Adsorption–desorption dynamics of a lattice gas with excluded distances

Each site of an infinite chain is empty (0) or holds a particle (1). There may be no pair of particles at distance 2. A configuration's weight has a factor 1/2 for each particle and 2 for each pair of particles at distance 1. A particle leaves at rate 1, and an empty site fills at the rate new weight/old weight. Bound the generator's gap Δ in equilibrium.

All bounds are rounded outwards (lower ones down, upper ones up). The percentage width comes from the printed bounds, as does the percentage after “at least”, which is rounded down.

Minus the generator is H = Σhᵢ, where hᵢ flips site i (the dot), and is a projector times the sum g of its two rates:
context | 0 → 1 | 1 → 0 | g
00·00 | 1/2 | 1 | 3/2
00·10 01·00 | 1 | 1 | 2
Elsewhere its value is forced.
The moves connect all fillings of 3 or more sites, so only constants are invariant.

Path coupling gives Δ ≥ κ if a one-site difference between two copies always heals faster, by κ, than it spreads. It spreads to a neighbour at the difference of that neighbour's two flip rates. The worst contexts, one for each net rate:
context | healing rate | spreading rates at offsets −2,−1,1,2 | net
0000·1001 | 2 | 1/2, 0, 0, 0 | 3/2
0001·0001 | 2 | 1, 0, 0, 0 | 1
0000·0011 | 3/2 | 1/2, 1/2, 0, 0 | 1/2
0000·0001 | 3/2 | 1/2, 1/2, 1/2, 0 | 0
0000·0000 | 3/2 | 1/2, 1/2, 1/2, 1/2 | −1/2
So it fails.

On 2 free sites (in parentheses) between fixed ones, the nonzero blocks of H are
00(00,01,10,11)00: [[2,−1,−1,0], [−2,4,0,−2], [−2,0,4,−2], [0,−2,−2,4]]/2, characteristic polynomial x(x − 2)(x² − 5x + 5), eigenvalues 0, (5 − √5)/2, 2, (5 + √5)/2
00(00,10)01 (and 1 more with this spectrum): [[1,−1], [−2,2]]/2, eigenvalues 0, 3/2
00(00,01)10 (and 3 more with this spectrum): [[1,−1], [−1,1]], eigenvalues 0, 2

On 3 free sites, the nonzero blocks of H are
00(000,001,010,011,100,110)00: [[3,−1,−1,0,−1,0], [−2,4,0,−2,0,0], [−2,0,6,−2,0,−2], [0,−2,−2,4,0,0], [−2,0,0,0,4,−2], [0,0,−2,0,−2,4]]/2, characteristic polynomial x(x − 1)(2x − 5)(x − 3)(x² − 6x + 7), eigenvalues 0, 1, 3 − √2, 5/2, 3, …
00(000,010,100,110)01 (and 1 more with this spectrum): [[2,−1,−1,0], [−2,4,0,−2], [−2,0,4,−2], [0,−2,−2,4]]/2, characteristic polynomial x(x − 2)(x² − 5x + 5), eigenvalues 0, (5 − √5)/2, 2, (5 + √5)/2
00(000,001,100)10 (and 1 more with this spectrum): [[3,−2,−1], [−2,2,0], [−2,0,2]]/2, eigenvalues 0, 1, 5/2
00(000,100)11 (and 2 more with this spectrum): [[1,−1], [−2,2]]/2, eigenvalues 0, 3/2
01(000,100)01 (and 3 more with this spectrum): [[1,−1], [−1,1]], eigenvalues 0, 2
01(000,001,100)10: [[2,−1,−1], [−1,1,0], [−1,0,1]], eigenvalues 0, 1, 3

A short certificate, checked exactly, is M = 0.2{h₁,h₂} + 0.5{h₂,h₃} + 0.3{h₃,h₄} + 0.5{h₁,h₃} + 0.5{h₂,h₄} + {h₁,h₄} + ΣᵢΣ_P aᵢ(P) g(P) Pᵢ ≥ 0, where h = Σg(P) P, with one projector P for each context:
context | g | a₁, a₂, a₃, a₄ | g − Σa
00·00 | 3/2 | 0.27, 0.37, 0.37, 0.27 | 0.22
00·10 | 2 | 0.5, 0.4, 0.44, 0.44 | 0.22
01·00 | 2 | 0.45, 0.45, 0.4, 0.48 | 0.22
The anticommutators have total weight 1 at each distance up to 3, as in H², and farther terms commute and have products ≥ 0. So the translates of M add up to at most H² − 0.22H, and Δ ≥ 0.22.

The transfer matrix on 00, 01, 10, 11 is [[2,1,0,0], [0,0,2,2], [2,0,0,0], [0,0,2,0]]/2. From 2x⁴ − 2x³ − x − 1 = 0 its top eigenvalue is 1.422, with left vector (1, 0.3517, 0.4215, 0.2474) and right (1, 0.8430, 0.7035, 0.4949). Unrounded, these give P(000) = 0.4101, P(001) = 0.1728, P(010) = 0.1015, P(011) = 0.0714, P(100) = 0.1728, P(110) = 0.0714.

Upper bounds. A test function Σₓe^(ikx)uₓ gives Δ ≤ f/S, its Dirichlet form over its variance, per site. Below, [w] is 1 where the string w occurs and 0 elsewhere. For u = [0] at k = π/2, f sums probability × rate × |change|² over one direction of each move that contributes: (1→0) 0.2442 × 1 × 1. S is the Fourier sum of the covariances at all distances, and both come from unrounded values. The best few distinct bounds from each length of string, with k the best multiple of π/2 or π/3 for each u:
u | mean | covariance at distance 0, 1, … | k | S | f | Δ ≤
[0] | 0.756 | 0.185, 0.0117, −0.0596 | π/2 | 0.3578 | 0.2442 | 0.683
[00] | 0.583 | 0.243, 0.0703, −0.0513 | π/2 | 0.3911 | 0.3457 | 0.884
[01] | 0.173 | 0.143, −0.0299, −0.0299 | π/2 | 0.239 | 0.244 | 1.03
[000] | 0.410 | 0.242, 0.120, 0.0348 | π/3 | 0.413 | 0.549 | 1.33
[001] | 0.173 | 0.143, −0.0299, −0.0299 | π/2 | 0.239 | 0.244 | 1.03
[1001] | 0.0513 | 0.0486, −0.00263, −0.00263, 0.00629 | π/2 | 0.06470 | 0.1025 | 1.59
Optimizing u on 3, 4, 5, 7, 9 sites (2, 3, 6, 15, 40 parameters, 0.1 s) gives Δ ≤ 0.670, 0.667, 0.6451, 0.64479, 0.64478 at k = 23π/48.

Lower bounds. Let εₘ be the least nonzero level of m consecutive terms with the worst fixed boundary. Terms more than 2 apart commute, so their products are ≥ 0, and ‖h‖ ≤ 2. Squaring the block and adding its translates, as Knabe did, then gives Δ ≥ (mεₘ − 2² × 2)/(m − 2), which no length below makes positive. More flexibly, a semidefinite program makes Σᵢⱼhᵢhⱼ/(m − |i − j|) − γΣhᵢ/m + Y⊗1 − 1⊗Y ≥ 0 on the block, where Y acts on the excited states of m − 1 terms, within each class of strings that they connect. Over all translates Y cancels and only distant products are missing, so H² ≥ γH and Δ ≥ γ.
m | largest matrix | εₘ ≥ | that boundary | unknowns in Y | γ | seconds
3 | 6 | 1 | 00…00 | 12 | 0.206 | 0.08
4 | 9 | 0.8992 | 00…00 | 43 | 0.266 | 0.09
5 | 15 | 0.8534 | 00…00 | 130 | 0.591 | 0.1
6 | 25 | 0.7977 | 00…00 | 371 | 0.610 | 0.2
7 | 40 | 0.7881 | 00…00 | 1020 | 0.6415 | 0.7
8 | 64 | 0.7507 | 00…00 | 2754 | 0.64388 | 5
9 | 104 | 0.7502 | 00…00 | 7344 | 0.64408 | 58

What mattered at m = 7. Each version of that inequality is limited by a worst block state (uncertified), whose products at distance 0, 1, … add up to about the best γ, in units of its energy. With Y = 0 it has 16, <1, 34, <1, 34, <1, 16% of its energy on successive terms, whereas Y forces equal shares.
version | % of its energy in the leading contexts | products by distance | γ
Y = 0 | 00·00: 45.2, 00·10: 27.4, 01·00: 27.4 | 1.774, −0.013, −1.397, 0.007, 0.063, 0.0002, ≈0 | 0.435
no products beyond distance 2 | 00·00: 45.0, 00·10: 27.5, 01·00: 27.5 | 1.775, −0.041, −1.308 | 0.426
full | 00·00: 46, 00·10: 27, 01·00: 27 | 1.773, −0.042, −1.162, 0.011, 0.060, 0.0002, 0.0002 | 0.6415

So 0.64408 ≤ Δ ≤ 0.64478, a width of 0.11% of the upper bound. The level ε₉ exceeds Δ by at least 16%.